Onsager's bound for 66 ions in a round harmonic trap

66 classical point ions move in three dimensions: 50 of kind A (charge q = 1, stiffness s = 1), 8 of kind B (charge q = 1, stiffness s = 3), 2 of kind C (charge q = 1, stiffness s = 4) and 6 of kind D (charge q = 1, stiffness s = 6). A pair at distance r has the energy qq′/r, and the trap gives each particle qsρ²/2, where ρ is its distance from the centre. Enclose the lowest energy E₀.

Bounds are rounded outwards (lower ones down, upper ones up). Percentage gaps come from the printed bounds, and shares of the gap are rounded so that they add up.

Onsager's idea is to smear each charge over a ball of radius a. By Newton's theorem that can only lower the repulsions, and it adds the self-energy 3q²/(5a). The result is a charged fluid, whose energy is convex in its density, so it can't lie below the fluid's equilibrium.

The fluid. A layer that encloses the charge y balances at ρ³ = y/s, and adds (3/2)(sy²)^(1/3) per unit charge, whose integral is 0.9(sy⁵)^(1/3). Stiffer kinds lie inside, with empty gaps between them.
kind | y | ρ | energy
D | 0 to 6 | 0 to 1 | 32.40
C | 6 to 8 | 1.145 to 1.26 | 17.41
B | 8 to 16 | 1.387 to 1.747 | 90.33
A | 16 to 66 | 2.52 to 4.041 | 878.66
The total is 1018.80.

Smearing also raises a particle's trap energy by (3/10)qsa². The two costs are least at a³ = q/s, when the ball has the fluid's density, and then total 0.9q²/a. The table uses the unrounded a.
kind | a | cost each | cost in all
A | 1 | 0.9 | 45.00
B | 0.6934 | 1.29802 | 10.38
C | 0.63 | 1.42866 | 2.86
D | 0.5503 | 1.63541 | 9.81
Subtracting 68.05 gives E₀ ≥ 950.75.

The best of 300 numerical descents gives 950.75 ≤ E₀ ≤ 954.21. Its particles lie at these ρ:
kind | fluid | crystal | 2a | median distance to the nearest particle of any kind
A | 2.52–4.04 | 50 at 3.30–3.37 | 2.00 | 1.67
B | 1.39–1.75 | 8 at 1.45–1.47 | 1.39 | 1.11
C | 1.14–1.26 | 2 at 1.21 | 1.26 | 0.94
D | 0.00–1.00 | 6 at 0.57–0.76 | 1.10 | 0.93

Overlapping balls account for 3.0% of the gap (uncertified, from unrounded values): 132 AA pairs within 2.00, the closest at 1.64 (2.1%); 2 BB pairs within 1.39, the closest at 1.36 (under 0.1%); 19 BD pairs within 1.24, the closest at 0.97 (0.3%); 6 CD pairs within 1.18, the closest at 0.94 (0.3%) and 12 DD pairs within 1.10, the closest at 0.91 (0.3%). The rest is the smeared crystal's energy above the fluid's. Relative to the correlation energy, 64.59, by which the crystal undercuts the 1018.80 of the fluid, the gap is 5.4%. Other shapes, each at its best size, do no better:
smearing | lower bound | gap
hollow spheres | 947.35 | 11%
Gaussian clouds | 948.44 | 8.9%
balls of one radius, 0.824 | 946.71 | 12%

By the virial theorem the trap holds a third of E₀, so in any ground state its energy is between 316.91 and 318.07.